The Hartree–Fock weight in BeF, from energy moments

BeF has a bond of 1.37 Å, with z pointing from Be to F. Ĥ is the Coulomb Hamiltonian of 9 electrons (4 more are frozen) in 8 orbitals: 3σ² 4σ² 1π⁴ 5σ¹ of Hartree–Fock (ROHF) in cc-pVTZ, and the 3 virtual combinations closest to the ANO-RCC-MB space. Its rounded integrals define a finite-basis problem, not the continuum one. Energies are in mEh, with totals counted from E(ROHF) = −114.159 Eh. The spin-averaged Fock levels are 3σ −1552 (87% on F), 4σ −688 (97% on F), 1π −629 (95% on F), 5σ −136 (100% on Be), 2π 158 (95% on Be) and 6σ 413 (84% on Be). Percentages are uncertified weights of orbitals on atoms and, below, of vectors in excitations i → a of the ROHF determinant (only the largest are listed).

ψ is the lowest of 616 ²A₁ states (in C₂v), with energy E₀. Bound w = |⟨Φ|ψ⟩|², for the ROHF determinant Φ, from its Lanczos coefficients a_k (diagonal) and b_k, which encode its energy moments, and a sharp floor under the second level. Bounds are rounded outwards. Widths are taken from the printed bounds; other table entries, intermediate steps and diagnostics use unrounded values.

As exceptions, (V/D)², the share of the variance and the share of the slack come from the printed numbers.

The second ²A₁ level (68% 4σ → 5σ), rounded down, is β = 351. A verified Cholesky factorization of Ĥ − β plus a rank-one term proves that only ψ lies below it (this step needs the whole matrix, and is not timed below). So w is Φ's whole weight below 351. These are the heaviest excitations in ψ, each with the norm V and mean energy D of its part of ĤΦ, and the first-order weight (V/D)² (all uncertified):
excitation | coupling V | energy D | (V/D)² | weight in ψ
1π² → 2π² | 95 | 1594 | 0.0036 | 0.0052
1π → 2π | 14 | 501 | 0.00078 | 0.0043
4σ 1π → 2π 6σ | 70 | 1628 | 0.0018 | 0.0023
3σ 1π → 2π 6σ | 100 | 2576 | 0.0015 | 0.0018
1π 5σ → 2π 6σ | 31 | 851 | 0.0013 | 0.0015

Their V² make up 71% of the variance, b₁² = 187.63². With a₁ = 0, Cantelli's inequality gives w ≥ 351²/(351² + 187.63²) ≈ 0.777. Next, a₂ = 2234.25, so the Ritz values are 1117.125 ∓ √(1117.125² + 187.63²) = −15.65 and 2249.90. As E₀ is below the first, averaging (Ĥ − 2249.90)² in Φ gives w ≤ (187.63² + 2249.90²)/2265.55² ≈ 0.994 (Gauss). For the other side, the pivots of the Lanczos matrix minus β start from d₁ = −351, with d₂ = 2234.25 − 351 + 187.63²/351 = 1983.5. Closing the chain with a* = β + b₂²/d₂ = 351 + 1078.56²/1983.5 = 937.5 makes β an eigenvalue, with the levels −33, 351 and 2853.7 (Gauss–Radau) and the lowest eigenvector (1, −0.1756, 0.1952). No spectrum with these moments has less weight below β (Chebyshev–Markov–Stieltjes), so w ≥ 1/(1 + 0.1756² + 0.1952²) ≈ 0.935.

Repeating this for 10 steps (2 ms to find a_k and b_k), the lowest levels also enclose E₀ (Lehmann, Ritz). The last column uses the uncertified w = 0.98124:
k | a_k | b_k | d_k | a* | E₀ ≥ | E₀ ≤ | w ≥ | w ≤ | width/(1 − w)
1 | 0 | 188 | −351 | 251 | −100.4 | 0 | 0.777 | 1 | 12
2 | 2234 | 1079 | 1984 | 937 | −33.0 | −15.6 | 0.935 | 0.994 | 3.1
3 | 3252 | 1901 | 2315 | 1913 | −24.6 | −18.5 | 0.964 | 0.990 | 1.4
4 | 4787 | 2567 | 2874 | 2644 | −22.3 | −19.6 | 0.974 | 0.987 | 0.69
5 | 5636 | 3107 | 2992 | 3578 | −21.6 | −20.1 | 0.9776 | 0.9853 | 0.41
6 | 6420 | 3221 | 2843 | 4002 | −21.25 | −20.54 | 0.9791 | 0.9838 | 0.25
7 | 7088 | 3553 | 3086 | 4442 | −21.14 | −20.75 | 0.9798 | 0.9826 | 0.15
8 | 8910 | 4112 | 4468 | 4136 | −21.06 | −20.85 | 0.9803 | 0.9820 | 0.091
9 | 7855 | 2852 | 3719 | 2538 | −21.001 | −20.909 | 0.98075 | 0.98159 | 0.045
10 | 6704 | 3638 | 4166 | 3529 | −20.972 | −20.926 | 0.98099 | 0.98146 | 0.025

At k = 3, 66% of the slack is in the lower bound, whose spectrum puts 0.030 at 351. The true second level has 3.0×10⁻⁶, and the heaviest excited levels have 0.0056 at 398 (50% 1π → 2π), 0.0011 at 450 (51% 5σ → 6σ) and 0.0013 at 520 (82% 1π → 2π), uncertified. Lowering β to 165 or 53 would leave w ≥ 0.907 or 0.639. Knowing E₀ = −20.95 would give Eckart's w ≥ 351/371.95 ≈ 0.943, and Gordon's w ≤ 1/(1 + (20.95/187.63)²) ≈ 0.988, and then [0.9745, 0.9843] at k = 2, [0.9789, 0.9828] at k = 3 and [0.9802, 0.9820] at k = 4.

Varying Be–F, with new orbitals each time:
Be–F | b₁ | a₂ | b₂ | β | w ≥ (Cantelli) | w at k = 2 | w later | heaviest excitation
1.20 Å | 197 | 2367 | 1122 | 400 | 0.804 | [0.944, 0.994] | [0.9814, 0.9848] at k = 6 | 0.67% 1π² → 2π²
1.37 Å | 188 | 2234 | 1079 | 351 | 0.777 | [0.935, 0.994] | [0.9791, 0.9838] at k = 6 | 0.52% 1π² → 2π²
1.60 Å | 175 | 1980 | 1008 | 274 | 0.710 | [0.909, 0.993] | [0.9752, 0.9786] at k = 8 | 0.48% 1π → 2π
1.80 Å | 162 | 1742 | 956 | 208 | 0.621 | [0.864, 0.992] | [0.9690, 0.9729] at k = 9 | 0.60% 4σ 1π → 2π 6σ
2.20 Å | 136 | 1358 | 875 | 102 | 0.359 | [0.671, 0.991] | [0.9444, 0.9491] at k = 14 | 0.94% 4σ → 5σ